Diffusion coefficient of crowding-limited Kawasaki dynamics of a lattice gas with nearest-neighbour attraction

Each site of an infinite chain is empty (0) or holds a particle (1). Strings of adjacent sites change at these rates:
0100 ⇌ 0010: 1 both ways
0101 ⇌ 0011: 1/2 forward, 1/4 back
1100 ⇌ 1010: 1/4 forward, 1/2 back
1101 ⇌ 1011: 1/8 both ways
The equilibrium is a Markov chain along the line, in which 1 follows 0 with probability 1/3 and 0 follows 1 with probability 1/2. Particles are conserved, so there is no gap: if nothing else is conserved, hydrodynamics predicts that a wave of small wave number k relaxes at the rate Dk². Bound the Green–Kubo coefficient D.

Bounds are rounded outwards (lower ones down, upper ones up). Percentages come from the printed bounds, and the one after “at least” is rounded down.

The density is 2/5, and the particle number's variance per site is χ = (6/25)(7/6)/(5/6) = 42/125. By the Varadhan–Spohn formula, Dχ is the infimum of ΣPc(d + δG)². The sum is over the forward moves, of probability P, rate c and particle displacement d, and δG is the change in any weighted count G of local patterns. G = 0 gives Dχ ≤ (1/15) + (1/30)(1/2) + (1/15)(1/4) + (1/30)(1/8) = 5/48, so D ≤ 625/2016.

Upper bounds. Let N count a pattern, with * for any site. Scaling one count optimally removes b²/A, where b = ΣPc·d·δG and A = ΣPc·δG². For G = N(1*11) − N(11*1), the flux Pc splits by (d, δG) as (1, −1): 1/54, (1, 0): 11/180, (1, 1): 1/45, (1, 2): 1/432. The distinct gains from a pattern of up to 4 sites that contains no 0, alone or less its mirror image:
G | b | A | D ≤
N(1*11) | 1/240 | 431/17280 | 0.3080
N(1*11) − N(11*1) | 1/120 | 1/20 | 0.3059

Lower bounds. Take other reversible rates a, of either sign, on the same moves, such that forward minus backward rates in a window equal h(window less its last site) − h(window less its first). Then ΣPa·δG = 0 for every G, and Cauchy–Schwarz gives Dχ ≥ (ΣPad)²/Σ(Pa²/c).
With each rule padded to 4 sites, take a = 11 for 0100→0010, 8 for 0101→0011, 4 for 1100→1010, 1 for 1101→1011. Then h = 11[*1*] − 7[*11] + 3[1*1] − 7[11*] + 4[111], where brackets test a pattern. So Dχ ≥ (13/10)²/(253/15), and D ≥ 0.2982.
With each rule padded to 6 sites, take a = 20 for 001000→000100, 19 for 001001→000101, 19 for 101000→100100, 18 for 101001→100101, 12 for 001010→000110, 14 for 001011→000111, 10 for 101010→100110, 12 for 101011→100111, 6 for 011000→010100, 5 for 011001→010101, 7 for 111000→110100, 6 for 111001→110101, 1 for 011010→010110, 2 for 011011→010111, 2 for 111010→110110, 3 for 111011→110111. Then h = 20[**1**] − [**1*1] − 14[**11*] + 2[**111] + [*1**1] + 7[*1*1*] − 3[*1*11] − 14[*11**] + 8[*111*] + [*1111] + [1**1*] − [1*1**] − [1*1*1] + [1*111] − 3[11*1*] + [11*11] + 2[111**] + [111*1] + [1111*] − 2[11111]. So Dχ ≥ (98/45)²/(6302/135), and D ≥ 0.3023.

Optimizing over all patterns, or all such rates, within a window:
sites | independent choices of a | D ≥ | D ≤ | seconds
2 | – | – | 0.3101 | <0.01
3 | – | – | 0.3101 | <0.01
4 | 2 | 0.2982 | 0.30589 | <0.01
5 | – | – | 0.30526 | 0.01
6 | 4 | 0.3025 | 0.30513 | 0.05
7 | – | – | 0.30510 | 0.2
8 | 10 | 0.30460 | 0.30508 | 0.8
10 | 32 | 0.30494 | – | 1

So 0.30494 ≤ D ≤ 0.30508, a width of 0.046% of the upper bound. The uncorrelated estimate G = 0 is too high by at least 1.6%.